Raising a lower bound a few operators at a time: one C–C σ bond and two unpaired electrons of the triplet [CH2]C1=[C]O1 with its C2–C3 bond stretched to 1.50 Å

The triplet C₃H₂O (SMILES [CH2]C1=[C]O1, with its heavy atoms numbered from the left), with its C2–C3 bond stretched from 1.35 to 1.50 Å. We keep 4 electrons in 4 localized ROHF/6-31G orbitals of the triplet, and freeze the other 24. Filled in the mean field: 1 = σ(C2–C3). Half filled: 2 = sp(C3), 3 = p(C3). Empty: 4 = σ*(C2–C3).

Let a_p and b_p remove an up and a down electron from orbital p, and E_pq = a_p†a_q + b_p†b_q. Then H = Σ h_pq E_pq + ½ Σ (pq|rs) (E_pq E_rs − δ_qr E_ps) is defined by these rounded integrals, with h_pq = h_qp and (pq|rs) = (qp|rs) = (rs|pq). Any others are set to zero. That can drop small repulsion integrals, apart from their mean field, which we add to h. With that and the rounding, this H is only a model of the active space. Energies are in millihartree.
h11 = −2286, h22 = −1874, h33 = −1794, h44 = −1408, h12 = −65, h13 = 6, h14 = 216, h24 = −44, h34 = 2
(11|11) = 628, (11|22) = 447, (11|33) = 489, (11|44) = 586, (22|22) = 578, (22|33) = 503, (22|44) = 448, (33|33) = 563, (33|44) = 459, (44|44) = 607
(12|12) = 57, (13|13) = 62, (14|14) = 130, (23|23) = 55, (24|24) = 64, (34|34) = 23
(11|12) = −35, (11|13) = −2, (11|14) = −55, (11|24) = −27, (22|12) = 58, (22|13) = −2, (22|14) = −58, (22|24) = 76, (22|34) = −2, (33|12) = 42, (33|13) = −2, (33|14) = −99, (33|24) = 45, (44|12) = −49, (44|14) = −3, (44|24) = −33
(12|14) = −46, (12|24) = 38, (13|14) = 2, (13|23) = 40, (13|34) = −31, (14|24) = −49, (23|34) = −8

E₀ is the lowest energy of this finite-basis H for 4 electrons with total spin 1. ⟨H⟩ is linear in the moments γ_pq = ⟨E_pq⟩ and Γ(pq|rs) = ⟨E_pq E_rs⟩ − δ_qr γ_ps, the spin-free one- and two-electron reduced density matrices (RDMs). As H is real, we can take the state to be real, with γ_pq = γ_qp and Γ(pq|rs) = Γ(rs|pq) = Γ(qp|sr). Minimizing ⟨H⟩ over all values of the moments that meet a chosen set of necessary conditions is a semidefinite program, and gives a lower bound (the variational 2-RDM method, or bootstrap).

Our operators are the excitations E_pq, the triplet excitations M_pq = √6 b_p†a_q, the singlet pairs S_pq = b_q a_p + b_p a_q, the triplet pairs T_pq = √6 a_q a_p, the hole pairs S† and T†, and c_p = √2 a_p and c†. The square roots only clear fractions. Averaging a state over all directions of its spin leaves γ and Γ unchanged, so we always do so, for trial states too. Then γ and Γ determine the averages of our operators' products. Normal ordering gives
⟨E_pq†E_rs⟩ = δ_pr γ_qs + Γ(qp|rs)
⟨M_pq†M_rs⟩ = 3δ_pr γ_qs − Γ(qp|rs) − 2Γ(qs|rp)
⟨S_pq†S_rs⟩ = Γ(pr|qs) + Γ(ps|qr)
⟨T_pq†T_rs⟩ = Γ(pr|qs) − Γ(ps|qr)
For holes, add 2δ_pq w_rs + 2δ_rs w_pq − δ_ps w_rq − δ_rq w_ps to each Γ(pq|rs), where w = δ − γ.

The N-representability conditions that we impose are:
- Sum rules, two for the number of electrons and one for the total spin: Σ γ_pp = 4, Σ_r Γ(pq|rr) = 3γ_pq and Σ Γ(pq|qp) = −4.
- Box bounds: 0 ≤ γ_pp ≤ 2, 0 ≤ Γ(pp|qq) ≤ 4, and any other γ is within ±1 and Γ within ±2.
- ⟨A†A⟩ ≥ 0 for each single operator A above.
- The square O†O has ⟨O†O⟩ ≥ 0 for every real combination O of the operators in a chosen basis, so that their moment matrix ⟨A†B⟩ is positive semidefinite. It has a block for each type of operator, and the constant 1 counts as type E. Complete blocks give the P (S, T), Q (S†, T†) and G (E, M) conditions.

This H is small enough to diagonalize, so we do that first. To make a trial state, we take the main kets of the exact lowest state, and optimize and round their amplitudes. This trial state, which we don't normalize, gives an upper bound. In its kets, pq creates the singlet pair a_p†b_q† + a_q†b_p†, pp creates a_p†b_p†, and a lone p creates a_p†.
ψ = 50|11 2 3⟩ − 4|44 2 3⟩ + 2|22 3 4⟩ − 2|23 1 4⟩ − 2|44 1 3⟩
Its energy is U ≈ −5428.292, and its correlation energy, counted from its first ket, is 17.3. The orbitals hold 1.98, 1.00, 1.00 and 0.02 electrons. By the gap we mean U minus the lower bound, and by a gain or loss a rise or fall of the lower bound. We also solve with complete blocks beforehand, and use that bound and E₀ to judge our progress and decide when to stop.

We start with the operators that come nearest to annihilating ψ, those whose ⟨A†A⟩ in ψ is under 0.5 times its average over all states with this number and spin:
Block E: E12, E13, E14, E23, E24, E32, E34, E44
Block M: M11, M12, M13, M14, M24, M34, M44
Block S: all but S11, S12 and S13
Block S†: all but S24†, S34† and S44†
Block T: T14, T24, T34
Block T†: T12†, T13†, T14†
Block c: c4
Block c†: c1†
The bound is then −6505.

At each step we look for single operators or small groups that would rule out the current minimizer, and shortlist them, mainly by cheap estimates that use ψ. We try each candidate by solving again, and keep the one that raises the bound most per operator. Those that we show or work through are picked afterwards: the winner, and a sample that favours large gains and violations. Choices are made before rounding, and ties or very near ties are broken arbitrarily. Gains, losses and computed bounds follow from the rounded gaps, so a very small gain or loss shows as zero. Moments, matrix entries, weights and other diagnostics are each rounded from unrounded values, so they can disagree in the last digits, or show as zero when small. Numbers are computed in floating point unless they are called proved. Proved bounds are rounded outwards, and the windows between them come from the printed numbers, as do percentages. By the minimizer we mean the optimal moments, taken near their analytic centre if they aren't unique.

The dual solution is a certificate: it writes ⟨H⟩ as the bound plus nonnegative terms, such as weighted squares. A term's slack is its value in ψ, so the slacks add up to the gap and show where the bound, or ψ, falls short. In a tight certificate, an operator's square can therefore have a large weight only if the operator nearly annihilates ψ. A certificate's split into squares isn't unique, so squares that we quote in different places can come from different splits. In tables, O combines the new operators, and perhaps some already in the basis, so that its square has a negative average at the minimizer.

Step 1. The gap is 1077. We try 36 candidates, and show 10.
Slack in each block or other part of the certificate, leaving out any that rounds to zero: box bounds 1061, single operators 5, E 2, M 1, S 4, S† 4.
The off-diagonal moments that lower the minimizer's energy most, relative to ψ, are Γ(14|33) = 2 (0.00 in ψ; coefficient −198 in ⟨H⟩, counting every term with this moment), Γ(14|14) = −2 (−0.16 in ψ; coefficient 130 in ⟨H⟩) and Γ(14|24) = 2 (0.04 in ψ; coefficient −98 in ⟨H⟩).
add | O | ⟨O†O⟩ | in ψ | gain
1 | E24 + 0.6 | −0.84 | 0.37 | 6
E22 | E14 + 0.8 E22 | −2.6 | 0.66 | 95
E41 | E12 − E13 − E41 | −6.0 | 1.9 | 600
M21, M31, M41 | M14 + 0.6 M21 − 0.6 M31 − 0.6 M41 | −22 | 3.6 | 834
M21, M41, M42 | M14 + 0.6 M21 − 0.5 M41 + 0.5 M42 | −18 | 2.6 | 854
M41 | M12 − M13 + M41 | −18 | 5.8 | 599
M42 | M12 − 0.8 M42 | −7.7 | 1.9 | 348
S11 | S11 − S24 + S34 | −12 | 3.8 | 433
S12 | S24 + 0.9 S12 | −6.4 | 0.73 | 434
S24† | S11† − 0.9 S24† | −6.4 | 0.69 | 486
We keep E41, which moves an electron from σ(C2–C3) to σ*(C2–C3).

Step 2. The gap is 477. We try 34 candidates, and show 10.
(a) The minimizer has Γ(14|33) = 2 (0.00 in ψ; coefficient −198 in ⟨H⟩), Γ(13|34) = 2 (0.04 in ψ; coefficient −62 in ⟨H⟩), Γ(11|33) = 1.90, Γ(13|31) = −0.97, Γ(33|44) = 0.06 and Γ(34|43) = −0.06. For O = S34 − 0.9 S13,
⟨O†O⟩ = [Γ(33|44) + Γ(34|43)] + 0.81[Γ(11|33) + Γ(13|31)] − 1.8[Γ(13|34) + Γ(14|33)] = 0.00 + 0.75 − 7.20 = −6.45, against 0.73 in ψ.
Adding S13 would constrain Γ(14|33) and Γ(13|34), whose box-bound terms have slack 122 + 121 = 243. It gains 238.
(b) The minimizer has γ11 = 1.93, γ14 = −0.01 and γ44 = 0.06. For O = M34 + 0.8 M31,
⟨O†O⟩ = [3γ44 − 2Γ(33|44) − Γ(34|43)] + 0.64[3γ11 − 2Γ(11|33) − Γ(13|31)] + 1.6[3γ14 − Γ(13|34) − 2Γ(14|33)] = 0.12 + 1.89 − 9.65 = −7.64, against 1.9 in ψ.
Adding M31 would constrain Γ(14|33) and Γ(13|34), whose box-bound terms have slack 122 + 121 = 243. It gains 201.
(c) The minimizer has Γ(14|22) = −2 (0.00 in ψ; coefficient −116 in ⟨H⟩) and Γ(12|24) = −2 (−0.04 in ψ; coefficient 76 in ⟨H⟩). For A = S12† and B = S24†,
⟨A†A⟩ = 2 − γ11 − γ22 + Γ(11|22) + Γ(12|21) = 0.02
⟨A†B⟩ = −γ14 + Γ(12|24) + Γ(14|22) = −3.99, ⟨B†B⟩ = 2 − γ22 − γ44 + Γ(22|44) + Γ(24|42) = 0.97
So O = A + 0.9B has ⟨O†O⟩ = −6.4, against 0.73 in ψ.
Adding S24† would constrain Γ(12|24), Γ(14|22), γ34 and γ24, whose box-bound terms have slack 149 + 42 + 4 + 2 = 197. It gains 300.
Gains from other candidates: the constant → 6; E21 → 135; M21 → 227; M22 → 201; M33 → 168; S12 → 280; T12 and T13 → 6.
We keep S24†, which puts a singlet pair into sp(C3) and σ*(C2–C3).

Step 3. The gap is 177.4. We try 31 candidates, and show 10.
The minimizer has Γ(14|33) = 2 (0.00 in ψ; coefficient −198 in ⟨H⟩) and Γ(13|34) = 2 (0.04 in ψ; coefficient −62 in ⟨H⟩). For A = S13† and B = S34†,
⟨A†A⟩ = 2 − γ11 − γ33 + Γ(11|33) + Γ(13|31) = 0.03
⟨A†B⟩ = −γ14 + Γ(13|34) + Γ(14|33) = 3.91, ⟨B†B⟩ = 2 − γ33 − γ44 + Γ(33|44) + Γ(34|43) = 0.96
So O = A − 0.9B has ⟨O†O⟩ = −6.2, against 0.73 in ψ.
Adding S34† would constrain Γ(13|34) and Γ(14|33), whose box-bound terms have slack 121 + 12 = 133. It gains 27.8.
Other candidates:
add | O | ⟨O†O⟩ | in ψ | gain
E22, E33 | E14 + 0.7 E22 − 0.7 E33 | −5.1 | 0.02 | 15.2
E31 | E34 − 0.8 E31 | −2.7 | 0.57 | 112.9
E43 | E13 − 0.8 E43 | −2.7 | 0.57 | 116.9
M33 | M14 + 0.8 M33 | −7.6 | 1.8 | 71.2
M41 | M24 − 0.7 M14 + 0.3 M41 | −0.32 | 0.34 | 7.4
M43 | M13 + 0.8 M43 | −7.7 | 1.9 | 16.1
S12 | S44 − 0.5 S12 | −0.41 | 0.20 | 16.1
S13 | S34 − 0.9 S13 | −6.5 | 0.73 | 26.7
S44† | S11† − 0.7 S12† + 0.3 S44† | −0.31 | 0.18 | 27.4
We keep E43, which moves an electron from p(C3) to σ*(C2–C3). The new certificate has E43 in the square of E13 − 0.38 E34 − 0.25 E43 + 0.2 E32 + …, with weight 126, and its cross terms with E43 supply all of the coefficient −62 of Γ(13|34) in ⟨H⟩.

Step 4. The gap is 60.5. We try 28 candidates.
Terms with most slack, taking at most one from each block: the square of E14 − 0.8 E24 + 0.36 E41 − 0.25 E12 + … with weight 177 has 25; 6.0(2 − Γ(14|33)) has 12; the square of S12† − 0.42 S11† + 0.34 S24† + 0.04 S23† + … with weight 110 has 9.
As a check, we then solve for each operator not yet in block E, with these gains: the constant → 1.3; E11 → 1.1; E21 → 10.1; E22 → 10.3; E31 → 3.3; E33 → 12.4; E42 → 22.1.
And for each not yet in block M: M21 → 10.5; M22 → 6.5; M23 → 0.0; M31 → 9.1; M32 → 0.0; M33 → 12.5; M41 → 5.9; M42 → 9.7; M43 → 10.9.
And for each not yet in block S: S11 → 8.0; S12 → 16.8; S13 → 13.2.
And for each not yet in block S†: S34† → 12.5; S44† → 26.2.
And for each not yet in block T: T12 → 10.1; T13 → 5.9; T23 → 0.0.
And for each not yet in block T†: T23† → 0.0; T24† → 10.9; T34† → 4.0.
The best of these is also the best of our candidates. We keep S44†, which puts a singlet pair into σ*(C2–C3). To see why S11† and S44† go together, note that S11†|44 2 3⟩ = S44†|11 2 3⟩. These kets have amplitudes −4 and 50 in ψ, so they cancel in S11† + 0.08 S44†. Its square averages to 0.0063 in ψ, against 0.032 for S11† alone. The new certificate has S44† in the square of S12† − 0.97 S11† + 0.22 S24† − 0.19 S44† + …, with weight 126, and its cross terms with S44† supply −94 of the coefficient −98 of Γ(14|24) in ⟨H⟩.

Step 5. The gap is 34.3. We try 29 candidates, and show 7.
Terms with most slack: 6.0(2 + Γ(14|22)) has 12; the square of S12† − 0.74 S11† + 0.22 S24† − 0.15 S44† + … with weight 168 has 7.
(a) The minimizer has Γ(14|33) = 1.99 (0.00 in ψ; coefficient −198 in ⟨H⟩), Γ(11|33) = 1.92, Γ(13|31) = −0.94, Γ(13|34) = 0.24, Γ(33|44) = 0.08 and Γ(34|43) = −0.04. For O = S34 − 0.8 S13,
⟨O†O⟩ = [Γ(33|44) + Γ(34|43)] + 0.64[Γ(11|33) + Γ(13|31)] − 1.6[Γ(13|34) + Γ(14|33)] = 0.04 + 0.63 − 3.57 = −2.90, against 0.57 in ψ.
Adding S13 gains 12.5.
(b) The minimizer has Γ(14|22) = −2 (0.00 in ψ; coefficient −116 in ⟨H⟩), Γ(12|24) = 1.79 (−0.04 in ψ; coefficient 76 in ⟨H⟩), Γ(11|22) = 1.98, Γ(12|21) = −0.97, Γ(22|44) = 0.04 and Γ(24|42) = −0.04. For O = T24 − 0.7 T12,
⟨O†O⟩ = [Γ(22|44) − Γ(24|42)] + 0.49[Γ(11|22) − Γ(12|21)] − 1.4[Γ(12|24) − Γ(14|22)] = 0.08 + 1.45 − 5.31 = −3.78, against 1.5 in ψ.
Adding T12 gains 10.1.
Gains from other candidates: E22 → 12.0; M31 → 12.1; M42 → 12.2; S34† → 12.3; T34† → 8.5.
We keep S13, which takes a singlet pair from σ(C2–C3) and p(C3). The new certificate has S13 in the square of S34 + 0.66 S23 − 0.2 S13 − 0.09 S24 + …, with weight 15.

Step 6. The gap is 21.79. We try 25 candidates.
Slack by part: E 8.0, M 1.1, S 3.4, S† 9.1, T 0.2.
Terms with most slack: the square of S12† − 0.76 S11† + 0.21 S24† − 0.15 S44† + … with weight 167 has 6; the square of E13 + 0.28 E34 − 0.24 E43 + 0.15 E23 + … with weight 116 has 5; the square of S44 − 0.81 S24 + 0.72 S14 + 0.19 S33 + … with weight 54 has 2.8.
As a check, we then solve for each operator not yet in block E, with these gains: the constant → 0.32; E11 → 0.37; E21 → 2.06; E22 → 0.12; E31 → 0.94; E33 → 0.04; E42 → 0.95.
And for each not yet in block M: M21 → 0.00; M22 → 0.17; M23 → 0.00; M31 → 0.12; M32 → 0.00; M33 → 0.38; M41 → 0.38; M42 → 0.45; M43 → 0.00.
And for each not yet in block S: S11 → 5.43; S12 → 5.87.
And for each not yet in block S†: S34† → 0.28.
And for each not yet in block T: T12 → 0.04; T13 → 0.00; T23 → 0.00.
The best of these is also the best of our candidates. We keep S12, which takes a singlet pair from σ(C2–C3) and sp(C3).

If a square averages to −v at the minimizer, forcing it up to zero should raise the bound by about kv²/2, where k is its stiffness. A new operator often gains more than that, since it allows other squares too. One extra solve gives the stiffness of every square: 1/k = gᵀ(∇²Φ)⁻¹g, where g is the gradient of that average with respect to the independent moments, and Φ = −μ Σ log det is the interior-point solver's barrier, summed over the blocks and scalar inequalities, at the central path's point with μ = gap/200. These estimates can be a poor guide, so we leave them out at steps where box bounds account for much of the gap, and out of a step's table, or its set of worked examples, if that has an estimate far above the gap.

Step 7. The gap is 15.92. We try 28 candidates, and show 8.
Off the diagonal, the energy is lowered most by Γ(14|14) = −0.26 (−0.16 in ψ; coefficient 130 in ⟨H⟩), Γ(12|24) = −0.21 (−0.04 in ψ; coefficient 76 in ⟨H⟩) and Γ(13|34) = 0.22 (0.04 in ψ; coefficient −62 in ⟨H⟩).
The minimizer has Γ(13|34) = 0.22 (0.04 in ψ; coefficient −62 in ⟨H⟩) and Γ(14|14) = −0.26 (−0.16 in ψ; coefficient 130 in ⟨H⟩). For A = M14, B = M33, C = M22 and D = M41,
⟨A†A⟩ = 3γ44 − 2Γ(11|44) − Γ(14|41) = 0.111
⟨A†B⟩ = −2Γ(13|34) − Γ(14|33) = −0.40, ⟨B†B⟩ = 3γ33 − 3Γ(33|33) = 3.00
⟨A†C⟩ = −2Γ(12|24) − Γ(14|22) = 0.33, ⟨B†C⟩ = −Γ(22|33) − 2Γ(23|32) = 0.98, ⟨C†C⟩ = 3γ22 − 3Γ(22|22) = 2.98
⟨A†D⟩ = −3Γ(14|14) = 0.79, ⟨B†D⟩ = −2Γ(13|34) − Γ(14|33) = −0.40, ⟨C†D⟩ = −2Γ(12|24) − Γ(14|22) = 0.33, ⟨D†D⟩ = 3γ11 − 2Γ(11|44) − Γ(14|41) = 5.87
So O = A + 0.2B − 0.1C − 0.1D has ⟨O†O⟩ = −0.081, against 0.083 in ψ.
Adding M22, M33 and M41 would give the enlarged matrix the lowest eigenvalue −0.092, whose eigenvector's square has stiffness 760, which suggests a gain of 3.2. They gain 4.00, and separately they gain 0.23, 0.00 and 0.31.
Other candidates:
add | lowest eigenvector of the enlarged matrix | eigenvalue −v | eigenvector's square in ψ | k | kv²/2 | gain
E22 | 0.9 E14 + 0.3 E12 + 0.2 E34 − 0.1 E22 + … | −0.013 | 0.022 | 840 | 0.07 | 0.28
E31 | E34 − 0.2 E31 − 0.1 E14 + 0.08 E32 + … | −0.056 | 0.041 | 970 | 1.5 | 2.13
M21 | 0.9 M11 − 0.4 M12 + 0.08 M34 + 0.05 M21 + … | −0.0054 | 0.013 | 6800 | 0.10 | 0.29
M41 | 0.6 M14 − 0.6 M11 + 0.4 M12 − 0.09 M41 + … | −0.0077 | 0.023 | 3000 | 0.09 | 0.31
S11 | S44 + 0.1 S11 − 0.1 S24 + 0.1 S34 + … | −0.073 | 0.012 | 2000 | 5.3 | 4.86
T23†, T24† | 0.8 T13† + 0.6 T14† + 0.04 T23† + 0.03 T24† + … | −0.0037 | 0.029 | 700 | <0.01 | 0.00
T34† | T13† + 0.3 T14† − 0.1 T34† − 0.04 T12† | −0.032 | 0.056 | 250 | 0.13 | 0.18
We keep S11, which takes a singlet pair from σ(C2–C3). Note that S44|44 2 3⟩ = S11|11 2 3⟩. These kets have amplitudes −4 and 50 in ψ, so they cancel in S44 + 0.08 S11. Its square averages to 0.0063 in ψ, against 0.032 for S44 alone. The new certificate has S11 in the square of S44 − 0.28 S24 + 0.12 S11 − 0.09 S12 + …, with weight 113, and its cross terms with S11 supply 53 of the coefficient 130 of Γ(14|14) in ⟨H⟩.

Step 8. The gap is 11.06. We try 25 candidates, and show 9.
Slack by part: E 5.8, M 0.7, S 1.9, S† 2.5, T 0.2.
Terms with most slack: the square of E13 + 0.31 E32 − 0.27 E34 + 0.24 E23 + … with weight 135 has 4.5; the square of S12† − 0.7 S11† − 0.22 S14† − 0.16 S22† + … with weight 136 has 1.7.
The minimizer has Γ(13|34) = 0.20 (0.04 in ψ; coefficient −62 in ⟨H⟩), Γ(34|43) = −0.031 (−0.011 in ψ; coefficient 23 in ⟨H⟩), γ11 = 1.97, γ14 = 0.04, γ44 = 0.031 and Γ(13|31) = −0.96. For O = E34 − 0.2 E31,
⟨O†O⟩ = [γ44 + Γ(34|43)] + 0.04[γ11 + Γ(13|31)] − 0.4[γ14 + Γ(13|34)] = 0.000 + 0.040 − 0.096 = −0.056, against 0.032 in ψ.
Adding E31 would give eigenvalue −0.053 and stiffness 1600, so we expect 2.2. It gains 2.51.
Other candidates:
add | eigenvector | −v | in ψ | k | kv²/2 | gain
E11, E22 | 0.7 E14 − 0.6 E22 + 0.3 E11 + 0.1 E41 + … | −0.12 | 0.016 | 110 | 0.79 | 1.72
E11, E33 | 0.7 E14 + 0.6 E33 − 0.3 E11 − 0.2 E44 + … | −0.11 | 0.008 | 130 | 0.79 | 1.52
E21 | E24 + 0.2 E21 + 0.2 E23 − 0.1 E14 + … | −0.020 | 0.033 | 620 | 0.12 | 0.34
E22, E33 | 0.7 E14 − 0.5 E22 + 0.5 E33 + 0.1 E41 + … | −0.19 | 0.014 | 45 | 0.81 | 1.86
E42 | E12 + 0.2 E42 − 0.1 E14 − 0.04 E44 + … | −0.057 | 0.041 | 650 | 1.1 | 2.48
M22 | 0.7 M11 − 0.5 M44 − 0.4 M12 − 0.05 M22 + … | −0.0056 | 0.019 | 6500 | 0.10 | 0.13
M22, M33, M41 | M14 − 0.1 M22 + 0.1 M33 − 0.1 M12 + … | −0.074 | 0.053 | 1400 | 3.8 | 3.64
T34† | T13† + 0.1 T14† − 0.1 T34† + … | −0.046 | 0.069 | 390 | 0.41 | 0.54
We keep E31, which moves an electron from σ(C2–C3) to p(C3). The new certificate has E31 in the square of E34 − 0.18 E13 − 0.14 E31 − 0.12 E14 + …, with weight 79, and its cross terms with E31 supply −23 of the coefficient −62 of Γ(13|34) in ⟨H⟩.

Step 9. The gap is 8.55. We try 24 candidates, and show 8.
The minimizer has Γ(14|22) = −0.012 (0.000 in ψ; coefficient −116 in ⟨H⟩) and Γ(11|14) = 0.020 (0.000 in ψ; coefficient −110 in ⟨H⟩). For A = E14, B = E22, C = E11 and D = E41,
⟨A†A⟩ = γ44 + Γ(14|41) = 0.026
⟨A†B⟩ = Γ(14|22) = −0.012, ⟨B†B⟩ = γ22 + Γ(22|22) = 1.002
⟨A†C⟩ = γ14 + Γ(11|14) = 0.039, ⟨B†C⟩ = Γ(11|22) = 1.982, ⟨C†C⟩ = γ11 + Γ(11|11) = 3.94
⟨A†D⟩ = Γ(14|14) = −0.22, ⟨B†D⟩ = Γ(14|22) = −0.01, ⟨C†D⟩ = Γ(11|14) = 0.02, ⟨D†D⟩ = γ11 + Γ(14|41) = 1.97
So O = A + 0.9B − 0.44C + 0.1D has ⟨O†O⟩ = −0.053, against 0.016 in ψ.
Adding E11 and E22 would give eigenvalue −0.030 and stiffness 410, so we expect 0.18. They gain 0.19, and separately they gain 0.04 and 0.00.
Other candidates:
add | eigenvector | −v | in ψ | k | kv²/2 | gain
E22, E33 | 0.7 E14 − 0.5 E33 + 0.5 E22 + 0.1 E44 + … | −0.050 | 0.0047 | 160 | 0.20 | 0.24
E33 | 0.9 E14 + 0.4 E12 − 0.2 E13 − 0.06 E33 + … | −0.0038 | 0.0088 | 15000 | 0.11 | 0.17
M21 | 0.7 M11 + 0.5 M44 − 0.5 M12 + 0.03 M21 + … | −0.0021 | 0.010 | 26000 | 0.06 | 0.13
M22, M33, M41 | M14 + 0.1 M33 − 0.1 M41 − 0.1 M22 + … | −0.038 | 0.033 | 4000 | 2.9 | 2.06
M33 | 0.6 M11 + 0.5 M44 − 0.5 M12 − 0.024 M33 + … | −0.0011 | 0.0092 | 36000 | 0.02 | 0.06
M33, M41 | 0.9 M14 − 0.3 M11 + 0.2 M12 − 0.1 M41 + … | −0.014 | 0.029 | 3800 | 0.37 | 0.56
S34† | S13† − 0.1 S34† − 0.09 S11† + 0.08 S14† + … | −0.020 | 0.018 | 1900 | 0.38 | 0.30
We keep M22, M33 and M41. Note that M14|44 2 3⟩ = −M41|11 2 3⟩. These kets have amplitudes −4 and 50 in ψ, so they cancel in M14 − 0.08 M41. Its square averages to 0.016 in ψ, against 0.054 for M14 alone. The new certificate has M41 in the square of M14 − 0.1 M41 + 0.1 M33 − 0.08 M12 + …, with weight 69, and its cross terms with M41 supply 40 of the coefficient 130 of Γ(14|14) in ⟨H⟩.

Step 10. The gap is 6.49. We try 21 candidates, and show 8.
Slack by part: E 1.8, M 2.1, S 1.2, S† 1.3, T 0.1.
Terms with most slack: the square of M14 − 0.1 M11 + 0.1 M33 − 0.09 M41 + … with weight 71 has 1.5; the square of E13 − 0.7 E34 + 0.42 E23 + 0.19 E32 + … with weight 90 has 1.4; the square of S11† − 0.94 S12† + 0.58 S14† + 0.27 S22† + … with weight 83 has 0.9.
add | eigenvector | −v | in ψ | k | kv²/2 | gain
E11, E22 | 0.7 E14 + 0.6 E22 − 0.3 E11 + 0.2 E24 + … | −0.027 | 0.0044 | 300 | 0.11 | 0.14
E11, E33 | 0.7 E14 − 0.6 E33 + 0.3 E11 + 0.3 E44 + … | −0.025 | 0.0034 | 290 | 0.09 | 0.11
E22, E33 | 0.7 E14 − 0.5 E33 + 0.5 E22 + 0.1 E24 + … | −0.040 | 0.0039 | 110 | 0.09 | 0.11
E33 | 0.7 E12 + 0.6 E14 − 0.2 E13 − 0.04 E33 + … | −0.0017 | 0.0067 | 14000 | 0.02 | 0.04
M21 | 0.9 M14 − 0.3 M24 + 0.2 M11 + 0.05 M21 + … | −0.0082 | 0.015 | 17000 | 0.57 | 0.60
M21, M42 | 0.9 M14 − 0.2 M12 − 0.2 M24 + 0.2 M11 + … | −0.017 | 0.012 | 13000 | 1.9 | 1.66
M42 | 0.9 M14 − 0.3 M12 + 0.1 M44 + 0.06 M42 + … | −0.0091 | 0.016 | 16000 | 0.66 | 0.66
S34† | 0.9 S13† − 0.2 S11† + 0.1 S23† − 0.1 S34† + … | −0.015 | 0.013 | 1800 | 0.20 | 0.29
We keep M21 and M42.

Step 11. The gap is 4.83. We try 22 candidates, and show 8.
Terms with most slack: the square of E13 − 0.77 E34 + 0.15 E32 + 0.09 E23 + … with weight 98 has 1.5; the square of M14 − 0.18 M24 − 0.18 M12 + 0.14 M11 + … with weight 118 has 1.1.
add | eigenvector | −v | in ψ | k | kv²/2 | gain
E11, E22 | 0.6 E14 + 0.6 E22 − 0.3 E11 + 0.3 E24 + … | −0.023 | 0.0027 | 310 | 0.08 | 0.16
E22, E33 | 0.8 E14 − 0.4 E33 + 0.4 E22 + 0.2 E24 + … | −0.029 | 0.0034 | 100 | 0.04 | 0.11
E33 | 0.6 E12 + 0.6 E14 − 0.3 E13 − 0.05 E33 + … | −0.0019 | 0.0071 | 17000 | 0.03 | 0.07
M23, M31 | 0.9 M14 − 0.2 M24 − 0.2 M12 + 0.2 M11 + … | −0.00080 | 0.0091 | 25000 | 0.01 | 0.03
M23, M31, M43 | 0.9 M14 − 0.2 M24 − 0.2 M12 + 0.2 M11 + … | −0.00089 | 0.0092 | 24000 | 0.01 | 0.03
S34† | 0.9 S13† − 0.3 S11† + 0.3 S23† − 0.1 S34† + … | −0.010 | 0.0078 | 2800 | 0.14 | 0.32
T24† | 0.9 T14† − 0.3 T12† + 0.03 T13† + 0.015 T24† | −0.00065 | 0.0062 | 26000 | 0.01 | 0.02
T24†, T34† | 0.9 T14† − 0.3 T12† + 0.05 T13† + 0.015 T24† + … | −0.0010 | 0.0066 | 16000 | 0.01 | 0.03
We keep S34†, which puts a singlet pair into p(C3) and σ*(C2–C3). The new certificate has S34† in the square of S23† + 0.5 S13† − 0.16 S11† − 0.05 S34† + …, with weight 87, and its cross terms with S34† supply −7.8 of the coefficient −16 of Γ(23|34) in ⟨H⟩.

Step 12. The gap is 4.51. We try 20 candidates, and show 4.
Slack by part: E 1.86, M 0.91, S 0.55, S† 0.81, T 0.07, T† 0.31.
Gains from some candidates: E11, E21 and E22 → 0.20; E22 and E33 → 0.03; E42 → 0.08; T12 → 0.01.
A larger group can help where its members can't. So when progress is slow, we may also add many of a block's operators at once, and repeatedly drop those that the certificate needs least. Of the groups along the way that are small enough for one step (never over 14) and keep over 15% of the gain that the pruning starts with, we take the one that gains most per operator. Blocks that are hardly violated or lack fewer than four operators are left out. A dash means that the operators added gain too little to be worth pruning, or that pruning left no such group.
block | lowest eigenvalue if complete | missing operators | gain from all | group left by pruning | its gain | per operator
E | −0.011 | 6 | 1.14 | 1, E11 | 0.62 | 0.31
M | −0.00014 | 4 | 0.01 | – | – | –
We keep the constant and E11.

With 16 operators added, the bound is −5432.18 and the gap is 3.89. We stop here, because little is left to gain in this way.

To judge what completing one block would gain, we can add up kv²/2 over the negative eigenvectors that it would have at the last minimizer:
block | lowest eigenvalue | Σ kv²/2 | gain
E | −0.031 | 0.13 | 0.52
M | −0.00013 | <0.01 | 0.00
T | 0.0030 | 0 | 0.00
T† | 0.0019 | 0 | 0.00
Completing every block, which gives all of P, Q and G, would leave a gap of 3.36. Adding the T1 and T2 conditions as well, ⟨O†O + OO†⟩ ≥ 0 for every cubic O, would leave 0.129.

To see which of the first 11 choices still matter, we take each out of the final basis in turn:
operators | gain when added | loss if removed now
E41 | 600 | 0.01
S24† | 300 | 1.31
E43 | 116.9 | 0.69
S44† | 26.2 | 1.40
S13 | 12.5 | 0.01
S12 | 5.87 | 1.01
S11 | 4.86 | 1.23
E31 | 2.51 | 0.89
M22, M33, M41 | 2.06 | 4.18
M21, M42 | 1.66 | 2.18
S34† | 0.32 | 0.14

Every eigenstate is also stationary, with ⟨[H, E_pq]⟩ = 0, which is linear in the same moments.
This is what the most violated of these conditions would have gained at step 6, where the gap was 21.79 and our choice gained 5.87:
condition | value at the minimizer | gain
⟨[H, E12]⟩ = 0 | 12 | 0.04
⟨[H, E14]⟩ = 0 | 91 | 1.00
⟨[H, E23]⟩ = 0 | 0.91 | 0.00
⟨[H, E24]⟩ = 0 | −25 | 0.41
⟨[H, E34]⟩ = 0 | −1.4 | 0.00
Imposing them for all p and q gains 2.00 at that step, 0.04 with the final basis, and 0.00 with complete blocks.

The sum-of-squares certificate for the conditions that we chose, rounded to rational numbers and verified in exact arithmetic, proves E₀ ≥ −5432.19. These are some of its main squares:
weight | operator | slack
188 | S14 − 0.48 S24 + 0.41 S44 − 0.06 S12 + … | 0.01
168 | S14† − 0.52 S12† + 0.41 S11† + 0.08 S22† + … | 0.20
153 | M14 + 0.24 M11 − 0.23 M24 − 0.2 M12 + … | 0.86
105 | E11 + 0.96 E44 − 0.43 E24 − 2 + … | 0.04
87 | E13 − 0.67 E34 + 0.16 E32 + 0.09 E23 + … | 1.21
25 | S12† + 0.74 S11† + 0.42 S33† + 0.05 S44† + … | 0.20
Since S14 takes an electron from the nearly empty σ*(C2–C3), it nearly annihilates ψ, and its square averages to only 0.0016 there.

With the trial state, we have proved −5432.19 ≤ E₀ ≤ −5428.29, a window of 3.90, or 23% of ψ's correlation energy. Our earlier diagonalization gave E₀ ≈ −5428.42, so the lower bound is off by 3.77 and the upper by 0.13.